A stack of four layers of electrons and holes

Fermions with the Coulomb interaction fill parallel planes, each with density 1/(πr_s²) and a neutralizing background in that plane, with no tunnelling. In Hartree units, we bound the ground-state energy per particle, ε, for d = 15, 40 and 80.

Layer | Height z | Charge | r_s | Flavours | Principal masses
1 | 0 | −1 | 30 | 2 | 5
2 | d | 1 | 40 | 2 | 1
3 | 2d | 1 | 60 | 2 | 1, 5
4 | 3d | 1 | 60 | 1 | 1, 5

Bounds on ε are rounded outwards (lower ones down, upper ones up). Gaps and the trial's gain come from the printed numbers.

A layer with ν flavours has kinetic energy at least t = 1/(ν m r_s²), and its Fermi sea has the exchange energy −8/(3π√ν r_s), with m the masses' geometric mean and exchange reduced by the ellipse. From above, each layer is independently a sea, a polarized sea or a crystal (a polarized determinant of Gaussians on a triangular lattice). Let x be its share of the particles.

Layer | Share x | t | Exchange | Best state | Kinetic | Potential
1 | 16/33 | 0.000111 | −0.0200 | crystal | 0.00117 | −0.03555
2 | 9/33 | 0.000312 | −0.0150 | crystal | 0.00205 | −0.02602
3 | 4/33 | 0.0000621 | −0.00961 | crystal | 0.000751 | −0.01766
4 | 4/33 | 0.000124 | −0.0136 | crystal | 0.000751 | −0.01766
So Σxt = 0.00016 and ε ≤ −0.0273.

From below (Onsager, Lieb–Narnhofer), smear each charge of layer i, and its background, over a ball of radius Rᵢ, and let zᵢⱼ be the layers' distances. By Newton's theorem that can only lower repulsion, and leaves attraction alone if Rᵢ + Rⱼ ≤ zᵢⱼ. The smeared energy is positive, once the self-energies 3x/(5R) are added. A sheet's potential is −2πn|z|, so unsmearing the backgrounds costs xᵢ⟨|zᵢⱼ + h − h′| − zᵢⱼ⟩/r_s,j² for each ordered pair of layers, h and h′ being heights in their balls. Within a layer that's 18xR/(35r_s²). For hollow shells 3/5 and 18/35 become 1/2 and 2/3.

d = 15 | 1 | 2 | 3 | 4
R | 8.4 | 6.6 | 21.6 | 36.6
R/r_s | 0.28 | 0.17 | 0.36 | 0.61
self-energy | 0.03463 | 0.02479 | 0.00337 | 0.00199
own background | 0.00233 | 0.00058 | 0.00037 | 0.00063
Opposite charges about touch for 1–2 (8.4 + 6.6 ≤ 15), 1–3 (8.4 + 21.6 ≤ 30) and 1–4 (8.4 + 36.6 ≤ 45). The overlap 3–4 (21.6 + 36.6 > 15) costs 0.00032, 2–3 (6.6 + 21.6 > 15) costs 0.00007 and 2–4 (6.6 + 36.6 > 30) costs 0.00002. So ε ≥ 0.00016 − 0.06478 − 0.00391 − 0.00041, which certifies −0.0690.

d = 40 | 1 | 2 | 3 | 4
R | 21.2 | 18.8 | 47 | 53.2
R/r_s | 0.71 | 0.47 | 0.78 | 0.89
self-energy | 0.01372 | 0.00870 | 0.00155 | 0.00137
own background | 0.00587 | 0.00165 | 0.00081 | 0.00092
Opposite charges about touch for 1–2 (21.2 + 18.8 ≤ 40). The overlap 3–4 (47 + 53.2 > 40) costs 0.00020 and 2–3 (18.8 + 47 > 40) costs 0.00006. So ε ≥ 0.00016 − 0.02534 − 0.00925 − 0.00026, which certifies −0.0347.

d = 80 | 1 | 2 | 3 | 4
R | 32 | 43 | 61 | 62
R/r_s | 1.1 | 1.1 | 1.0 | 1.0
self-energy | 0.00909 | 0.00381 | 0.00119 | 0.00117
own background | 0.00887 | 0.00377 | 0.00106 | 0.00107
The overlap 3–4 (61 + 62 > 80) costs 0.00002. The remaining overlap 2–3 costs less than 0.00001. So ε ≥ 0.00016 − 0.01526 − 0.01477 − 0.00003, which certifies −0.0299.

ε ≥ | d = 15 | d = 40 | d = 80
equal shells | −0.0704 (R = 7.5) | −0.0352 (R = 20) | −0.0321 (R = 31)
unequal shells | −0.0598 | −0.0334 | −0.0311
unequal balls | −0.0690 | −0.0347 | −0.0299
best gap/0.0275, the trial's gain over Σxt | 118% | 22% | 9.5%